Casimir bounds for a Heisenberg magnet in a field on a tetrahedron

Site i has spin sᵢ and spin vector Sᵢ (ħ = 1). Enclose the lowest eigenvalue E₀ of
  (a) H = S₁·S₂ + S₁·S₃ + S₁·S₄ + S₂·S₃ + S₂·S₄ + S₃·S₄ − (1/2)Σᵢ Sᵢᶻ, with all spins 1/2
  (b) H = S₁·S₂ + S₁·S₃ + S₁·S₄ + S₂·S₃ + S₂·S₄ + S₃·S₄ − 4Σᵢ Sᵢᶻ, with all spins 3/2
  (c) H = S₁·S₂ + S₁·S₃ + S₁·S₄ + S₂·S₃ + S₂·S₄ + S₃·S₄ − 5Σᵢ Sᵢᶻ, with all spins 3/2

Bounds are rounded outwards (lower ones down, upper ones up).

(a) Giving each term its own lowest eigenvalue, E₀ ≥ −11/2. Larger blocks can do better, and the addition of angular momenta solves some of them.

If the spins of two groups of sites add up to p ≥ q, the scalar product of their spin vectors is at least −q(p + 1). Two groups of sites whose spins add up to p and q have, at total spin S, a scalar product of at least [S(S+1) − p(p+1) − q(q+1)]/2. When a block's field μ equals one of its allowed values of S, S(S+1)/2 − μS is least there. Allowing single bonds to take shares of the field, write H as the sum of the left sides in
  (1/2)S₁·S₂ ≥ −(1/2)·(1/2)·(3/2) = −3/8
  (1/2)[S₁·S₂ − (S₁ + S₂)ᶻ] ≥ (1/2)[(2 − 2·(3/4))/2 − 1] = −3/8
  S₁·S₃ ≥ −(1/2)·(3/2) = −3/4
  S₁·S₄ ≥ −3/4
  S₂·S₃ ≥ −3/4
  S₂·S₄ ≥ −3/4
  (1/2)S₃·S₄ ≥ −3/8
  (1/2)[S₃·S₄ − (S₃ + S₄)ᶻ] ≥ −3/8
The shared terms add up: 1/2 + 1/2 = 1 for S₁·S₂, S₃·S₄. So E₀ ≥ −9/2 = −4.5.

Allowing stars (a site with some of its neighbours), write H as the sum of the left sides in
  (1/6)[S₁·S₂ − (S₁ + S₂)ᶻ] ≥ (1/6)[(2 − 2·(3/4))/2 − 1] = −1/8
  (1/6)[S₁·S₃ − (S₁ + S₃)ᶻ] ≥ −1/8
  (1/6)[S₁·S₄ − (S₁ + S₄)ᶻ] ≥ −1/8
  (1/6)[S₂·S₃ − (S₂ + S₃)ᶻ] ≥ −1/8
  (1/6)[S₂·S₄ − (S₂ + S₄)ᶻ] ≥ −1/8
  (1/6)[S₃·S₄ − (S₃ + S₄)ᶻ] ≥ −1/8
  (5/12)S₁·(S₂ + S₃ + S₄) ≥ −(5/12)·(1/2)·(5/2) = −25/48
  (5/12)S₂·(S₁ + S₃ + S₄) ≥ −25/48
  (5/12)S₃·(S₁ + S₂ + S₄) ≥ −25/48
  (5/12)S₄·(S₁ + S₂ + S₃) ≥ −25/48
Here 1/6 + 5/12 + 5/12 = 1 for S₁·S₂, S₁·S₃, S₁·S₄, S₂·S₃, S₂·S₄, S₃·S₄; −1/6 − 1/6 − 1/6 = −1/2 for S₁ᶻ, S₂ᶻ, S₃ᶻ, S₄ᶻ. So E₀ ≥ −17/6 ≥ −2.8334.

Over all pairs of a group with total spin S, Σ Sᵢ·Sⱼ = [S(S+1) − Σ sᵢ(sᵢ+1)]/2. Allowing fully connected groups, write H as the sum of the left sides in
  (1/2)[S₁·S₂ + S₁·S₃ + S₁·S₄ + S₂·S₃ + S₂·S₄ + S₃·S₄] ≥ (1/2)(0 − 4·(3/4))/2 = −3/4
  (1/2)[S₁·S₂ + S₁·S₃ + S₁·S₄ + S₂·S₃ + S₂·S₄ + S₃·S₄ − (S₁ + S₂ + S₃ + S₄)ᶻ] ≥ (1/2)[(2 − 4·(3/4))/2 − 1] = −3/4
Here 1/2 + 1/2 = 1 for S₁·S₂, S₁·S₃, S₁·S₄, S₂·S₃, S₂·S₄, S₃·S₄. So E₀ ≥ −3/2 = −1.5.

For an upper bound, take the state with
  the singlets S₁·S₄ = S₂·S₃ = −3/4
A bond between separate factors of the state gives ⟨Sᵢᶻ⟩⟨Sⱼᶻ⟩. This gives ⟨H⟩ = −3/4 − 3/4 = −3/2 = −1.5. The bounds meet, so E₀ = −3/2 = −1.5.

(b) Term by term, E₀ ≥ −93/2.

Allowing single bonds to take shares of the field, write H as the sum of the left sides in
  S₁·S₂ − 2(S₁ + S₂)ᶻ ≥ (6 − 2·(15/4))/2 − 4 = −19/4
  S₁·S₃ − (S₁ + S₃)ᶻ ≥ (2 − 2·(15/4))/2 − 1 = −15/4
  S₁·S₄ − (S₁ + S₄)ᶻ ≥ −15/4
  S₂·S₃ − (S₂ + S₃)ᶻ ≥ −15/4
  S₂·S₄ − (S₂ + S₄)ᶻ ≥ −15/4
  S₃·S₄ − 2(S₃ + S₄)ᶻ ≥ −19/4
Here −1·2 − 1 − 1 = −4 for S₁ᶻ, S₂ᶻ; −1 − 1 − 1·2 = −4 for S₃ᶻ, S₄ᶻ. So E₀ ≥ −49/2 = −24.5. Allowing stars gains nothing.

Allowing fully connected groups, write H as the sum of the left sides in
  S₁·S₂ + S₁·S₃ + S₁·S₄ + S₂·S₃ + S₂·S₄ + S₃·S₄ − 4(S₁ + S₂ + S₃ + S₄)ᶻ ≥ (20 − 4·(15/4))/2 − 16 = −27/2
Here −1·4 = −4 for S₁ᶻ, S₂ᶻ, S₃ᶻ, S₄ᶻ. So E₀ ≥ −27/2 = −13.5.

For an upper bound, take the state with
  the singlet S₁·S₄ = −15/4
  S₂ᶻ = S₃ᶻ = 3/2
This gives ⟨H⟩ = −15/4 + (3/2)·(3/2) − 4·3 = −27/2 = −13.5. The bounds meet, so E₀ = −27/2 = −13.5.

(c) Term by term, E₀ ≥ −105/2.

Allowing single bonds to take shares of the field, write H as the sum of the left sides in
  S₁·S₂ − 2(S₁ + S₂)ᶻ ≥ −19/4
  S₁·S₃ − 2(S₁ + S₃)ᶻ ≥ −19/4
  S₁·S₄ − (S₁ + S₄)ᶻ ≥ −15/4
  S₂·S₃ − (S₂ + S₃)ᶻ ≥ −15/4
  S₂·S₄ − 2(S₂ + S₄)ᶻ ≥ −19/4
  S₃·S₄ − 2(S₃ + S₄)ᶻ ≥ −19/4
Here −1·2 − 1·2 − 1 = −5 for S₁ᶻ; −1·2 − 1 − 1·2 = −5 for S₂ᶻ, S₃ᶻ; −1 − 1·2 − 1·2 = −5 for S₄ᶻ. So E₀ ≥ −53/2 = −26.5. Allowing stars gains nothing.

Allowing fully connected groups, write H as the sum of the left sides in
  S₁·S₂ + S₁·S₃ + S₁·S₄ + S₂·S₃ + S₂·S₄ + S₃·S₄ − 5(S₁ + S₂ + S₃ + S₄)ᶻ ≥ (30 − 4·(15/4))/2 − 25 = −35/2
Here −1·5 = −5 for S₁ᶻ, S₂ᶻ, S₃ᶻ, S₄ᶻ. So E₀ ≥ −35/2 = −17.5.

For an upper bound, take the state with
  S₂ and S₄ coupled to spin 1 up, with scalar product −11/4 and ⟨S₂ᶻ⟩ = ⟨S₄ᶻ⟩ = 1/2
  S₁ᶻ = S₃ᶻ = 3/2
The moments follow from a rule: if spins p and q are coupled to total spin S with Sᶻ = S, the first has the mean z component [S(S+1) + p(p+1) − q(q+1)]/(2S + 2). This gives ⟨H⟩ = (3/2)·(1/2) + (3/2)·(3/2) + (3/2)·(1/2) + (1/2)·(3/2) − 11/4 + (3/2)·(1/2) − 5·4 = −35/2 = −17.5. The bounds meet, so E₀ = −35/2 = −17.5.